Delsarte–Yudin and Cohn–Woo three-point bounds for 16 axes on ℝP² with the frame potential (1 − r²)⁸

N = 16 undirected axes in ℝ³ act as classical particles. Two at an angle θ have the distance r = sin θ. The energy E sums (1 − r²)⁸ over all 120 pairs, and E₀ is its minimum.

Bounds are rounded outwards (lower ones down, upper ones up). The percentages that pairs and triples leave or close come from the printed bounds.

With t = cos²θ, a pair has f(t) = t⁸. The zonal polynomials of ℝP² are P₁ = (3t − 1)/2, P₂ = (35t² − 30t + 3)/8, P₃ = (231t³ − 315t² + 105t − 5)/16, P₄ = (6435t⁴ − 12012t³ + 6930t² − 1260t + 35)/128, P₅ = (46189t⁵ − 109395t⁴ + 90090t³ − 30030t² + 3465t − 63)/256, … By the addition theorem, each structure factor S_k = 1 + (1/8) Σ_pairs P_k(t) is a sum of squares. For h = Σ c_k P_k,
E = 128 c₀ − 8 h(1) + Σ_pairs (f − h) + 8 Σ_(k≥1) c_k S_k,
so E₀ ≥ 128 c₀ − 8 h(1) if h ≤ f and c₁, c₂, … ≥ 0.

Where should h touch f? The uniform moments are ⟨t^j⟩ = 1/3, 1/5, 1/7, 1/9, 1/11, … If S₁ to S_m vanished, a particle's 15 partners would have Σ t^j = 16⟨t^j⟩ − 1 = 13/3, 11/5, 9/7, 7/9, 5/11, … up to j = m. Rule m, the Gauss or Radau quadrature for these sums, puts w partners at each root t of a polynomial. As f's derivatives are nonnegative, its Hermite interpolant there is an h ≤ f. Each has c_k ≥ 0, and proves E₀ ≥ 8 Σ w f. The last column is the rule's own 1 + Σ w P_(m+1)(t), which no real configuration can make negative. All entries are calculated from the unrounded t and w.
m | polynomial | t (w) | f(t) | lower bound | S_(m+1)
1 | 45t − 13 | 0.289 (15) | 4.851×10⁻⁵ | 0.005 | −4.1
2 | t(65t − 33) | 0 (6.46), 0.508 (8.54) | 0, 0.004414 | 0.301 | −2.4
3 | 175t² − 120t + 9 | 3/35 (9.07), 3/5 (5.93) | 2.914×10⁻⁹, 0.01680 | 0.7962 | −0.47
4 | t(189t² − 140t + 15) | 0 (2.28), 0.130 (7.15), 0.611 (5.57) | 0, 8.125×10⁻⁸, 0.01937 | 0.8638 | 3.5
At m = 5, 231t³ + 315t² − 315t + 25 has a root outside (0, 1). Rule 4 has S₆ = 1.7, S₇ = −1.7, S₈ = 2.0, S₉ = 0.22, S₁₀ = 2.9. Imposing S_k ≥ 0 up to k = 18 gives 0.8773.

For an explicit h of degree 4, round the nodes to 0, 0.1, 0.1, 0.6, 0.6 (doubled where h is tangent). Calculated unrounded and shown to 6 decimals (or to one digit where that would give 0), f's divided differences are
order 0: 0, 1×10⁻⁸, 1×10⁻⁸, 0.016796, 0.016796
order 1: 1×10⁻⁷, 0.000001, 0.033592, 0.223949
order 2: 0.000007, 0.067183, 0.380713
order 3: 0.11196, 0.62706
order 4: 0.8585
h = (1×10⁻⁷)t + 0.000007t(t − 0.1) + 0.11196t(t − 0.1)² + 0.8585t(t − 0.1)²(t − 0.6)
= −0.004032t + 0.08922t² − 0.57484t³ + 0.8585t⁴
= 0.029769 + 0.12143 P₁ + 0.12939 P₂ + 0.071182 P₃ + 0.017077 P₄.
Here f − h = t(t − 0.1)²(t − 0.6)² f⁽⁵⁾(ξ)/120 ≥ 0, h(1) = 0.368848 and E₀ ≥ 0.859.

Could real particles follow rule 4? Call its shells A, B, C. The polynomials ℓ_a = Σ ℓ_ak P_k that are 1 on shell a and 0 on the others are 0.4089 + 0.9778 P₁ + 2.88 P₂, 0.0576 − 2.6284 P₁ − 3.6582 P₂, 0.5335 + 1.6506 P₁ + 0.7782 P₂. Sums of their products would be uniform averages, so a pair in shell c, at t, would carry 16 Σ ℓ_ak ℓ_bk P_k(t)/n_k − ℓ_a(1)δ_bc − ℓ_b(1)δ_ac triangles with the other sides a and b, where n_k = 1, 5, 9 counts harmonics. The table uses the unrounded t and ℓ, and takes each triangle on one of its sides.
ab on c | Gram determinant (best signs) | count
AA on A | 1 | −1.858
AB on A | 0.87 | 3.694
AC on A | 0.389 | −0.56
BB on A | 0.74 | −2.078
BC on A | 0.259 | 5.535
CC on A | −0.222 | 0.598
BB on B | 0.704 | 4.853
BC on B | 0.332 | 1.96
CC on B | 0.089 | 1.852
CC on C | 0.122 | 1.952
The count is negative for AA on A, AC on A and BB on A. The count is positive, although a negative determinant forbids the triangle, for CC on A.

For three distinct particles x, y, z let u = x·y, v = x·z, p = y·z − uv and q = (1 − u²)(1 − v²). The zonal polynomials of the azimuths about x become Q₀ = 1, Q₁ = p, Q₂ = 2p² − q, Q₃ = 4p³ − 3pq, Q₄ = 8p⁴ − 8p²q + q², Q₅ = 16p⁵ − 20p³q + 5pq², … Averaged over triples, for i, j of the parity of k, M_k[i, j] = 14⟨u^i v^j Q_k⟩ + ⟨u^(i+j) (1 − u²)^k⟩ is positive semidefinite, by the same addition theorem, and the Gram determinant requires q ≥ p². A semidefinite program adds this up to total degree D, and interval arithmetic verifies its bound.
D | moments | nearest shells t (w) with w > 0.06, uncertified | lower bound | seconds
16 | 63 | 0.01 (0.9), 0.08 (6.4), 0.22 (2.2), 0.61 (5.4) | 0.8807 | 0.6
20 | 107 | 0.05 (5.3), 0.16 (4.1), 0.61 (5.6) | 0.89187 | 2.4
24 | 168 | 0.04 (3.8), 0.11 (3.7), 0.2 (1.9), 0.56 (1.9), 0.63 (3.8) | 0.894473 | 120
At D = 20 the partners aren't all resolved into sharp shells. Each t is a group's mean, and the rms spread about the means is 0.03.

The best of 1000 numerical descents has, numerically, the point group Ih, 2 kinds of site (10 + 6) and the Delaunay coordinations 5 (×6), 6 (×10). Its pairs lie at t = 0.035 (×30), 1/9 (×30), 1/5 (×15), 5/9 (×15), 0.631 (×30), where f = 2×10⁻¹², 2×10⁻⁸, 2.560×10⁻⁶, 0.009074, 0.02528 (at the unrounded t). Its verified energy gives 0.894473 ≤ E₀ ≤ 0.894689. Pairs alone leave 1.9% of the upper bound. Triples close 19.6% of that at D = 16, 83.8% at D = 20 and 98.8% at D = 24, leaving 0.024%. About 100% of that remainder is lost in verifying the solver's answer.

At D = 20 the gain over pairs (uncertified) falls to 94% without M₀, 29% without M₁, 50% without M₂, 38% without M₃, 89% without M₄ and 82% without M₅. It stays above 95% without q ≥ p². These tests don't cover the other constraints. At D = 24, no pair's slack can exceed the gap, so interval bounds on it show that a ground state has every r ≥ 0.55.